Local energies of the spin-(1, ½, 1) Ising trimerized chain with a field along x

Each cell n ∈ ℤ has spins aₙ, bₙ and cₙ of lengths 1, ½ and 1 (ħ = 1), and

H = Σₙ [−aᶻₙbᶻₙ − bᶻₙcᶻₙ − 0.5 cᶻₙaᶻₙ₊₁ − 0.75 (aˣₙ + bˣₙ + cˣₙ)].

Bound the ground-state energy per cell, e, by Barta's inequality with Jastrow functions.

Bounds are rounded outwards (lower ones down, upper ones and ⟨H⟩ up). Gaps come from the printed bounds.

No off-diagonal element in the z basis is positive. The ground state is then nonnegative, so for any ψ > 0, e is an average of the local energy Hψ/ψ per cell over configurations, and at least its minimum. For spins of length s and z component m, put ψ = φ Π √binomial(2s, s + m). A step from m to m ± 1 then contributes s ∓ m in place of a square root. A pattern lists the sites in the order a₁, b₁, c₁, a₂, … and repeats. In patterns, +, 0 and − are m = 1, 0 and −1.

For φ = 1 the local energy is −3.375 on +↑+, −2.375 on +↑0, −1.375 on +↑− and −1.875 on 0↑0, and a search of all patterns finds nothing lower than −3.375.

For φ = Πₙ u^((aᶻₙ)² + (cᶻₙ)²), lowering aᶻₙ multiplies φ by u^(−2aᶻₙ + 1); lowering bᶻₙ, by 1; lowering cᶻₙ, by u^(−2cᶻₙ + 1) (with the values before the move).

pattern | local energy | at u = 8/5
+↑+ | −1.875 − 1.5u⁻¹ | −2.8125
+↑0 | −0.875 − 0.75(u⁻¹ + u) | −2.5438
+↑− | 0.125 − 1.5u⁻¹ | −0.8125
+↓0 | 0.125 − 0.75(u⁻¹ + u) | −1.5438
0↑0 | −0.375 − 1.5u | −2.7750

Each piece of the local energy depends on at most two consecutive spins, so a configuration is a path through overlapping words, and the lowest is a cycle. The table shows a few, including the lowest from a search of them all, the pattern +↑+, so e ≥ −2.8125.

For φ = Πₙ u^((aᶻₙ)² + (cᶻₙ)²) v^(2 (aᶻₙbᶻₙ + bᶻₙcᶻₙ)) w^(cᶻₙaᶻₙ₊₁), lowering aᶻₙ multiplies φ by u^(−2aᶻₙ + 1) v^(−2bᶻₙ) w^(−cᶻₙ₋₁); lowering bᶻₙ, by v^(−2aᶻₙ − 2cᶻₙ); lowering cᶻₙ, by u^(−2cᶻₙ + 1) v^(−2bᶻₙ) w^(−aᶻₙ₊₁).

pattern | local energy | at u = 6/5, v = 4/3, w = 7/5
+↑+ | −1.5 − 1.5u⁻¹v⁻¹w⁻¹ − 0.375v⁻⁴ | −2.2883
+↑0 | −0.5 − 0.75u⁻¹v⁻¹ − 0.375(v⁻² + uv⁻¹w⁻¹ + uvw) | −2.2608
+↑− | 0.125 − 0.75(u⁻¹v⁻¹w + u⁻¹vw) | −1.6979
+↓+ | 0.5 − 1.5u⁻¹vw⁻¹ − 0.375v⁴ | −1.8757
+↑+0↑0 | −0.6875 − 0.75u⁻¹v⁻¹ − 0.1875v⁻⁴ − 0.375(uv⁻¹w⁻¹ + uvw) | −2.29665
0↓0−↑− | 0.3125 − 0.75u⁻¹v − 0.1875v⁴ − 0.375(uv⁻¹w⁻¹ + uvw) | −2.1945

With words of three spins, the search finds no cycle below the pattern +↑+0↑0, so e ≥ −2.2967.

A matrix-product state of bond dimension 32 gives e ≤ −2.143. Each row below optimizes one factor for every product of z components of its type and of even degree. Distances count places in the order above. The factors printed above were simplified, so a row of the same type can do better. A gap is the distance to −2.143 as a fraction of |e| ≈ 2.143.

products | factors | e ≥ | gap | some lowest patterns | ⟨H⟩ in ψ | time
one site | 2 | −2.803 | 31% | +↑+, 0↓0 | −1.716 | 0.01 s
pairs, distance ≤ 1 | 5 | −2.278 | 6.3% | +↑+, 0↓0, +↑+0↑0 | −2.105 | 0.01 s
pairs, distance ≤ 2 | 8 | −2.240 | 4.5% | +↑+, +↑0, +↓+ | −2.117 | 0.02 s
pairs, distance ≤ 3 | 11 | −2.224 | 3.8% | +↑+, +↓+, −↑− | −2.123 | 0.06 s
pairs, distance ≤ 4 | 14 | −2.218 | 3.5% | +↑00↑+, +↑0−↓0, 0↑+0↓− | not computed | 0.3 s
degree ≤ 4, distance ≤ 1 | 6 | −2.272 | 6.0% | +↑+, 0↓0, −↓− | −2.108 | 0.01 s
degree ≤ 4, distance ≤ 2 | 16 | −2.205 | 2.9% | +↑+, +↑−, +↓+ | −2.131 | 0.07 s

So local energies and that state give −2.205 ≤ e ≤ −2.143. The lower bound comes from the optimized factors of the row “degree ≤ 4, distance ≤ 2”, by a separate certificate that is not printed. For comparison, locally translation-invariant density matrices on five spins give e ≥ −2.165 (0.3 s), a gap of 0.022, which is 2.8 times narrower than the 0.062 of local energies. Altogether, with those density matrices, −2.165 ≤ e ≤ −2.143.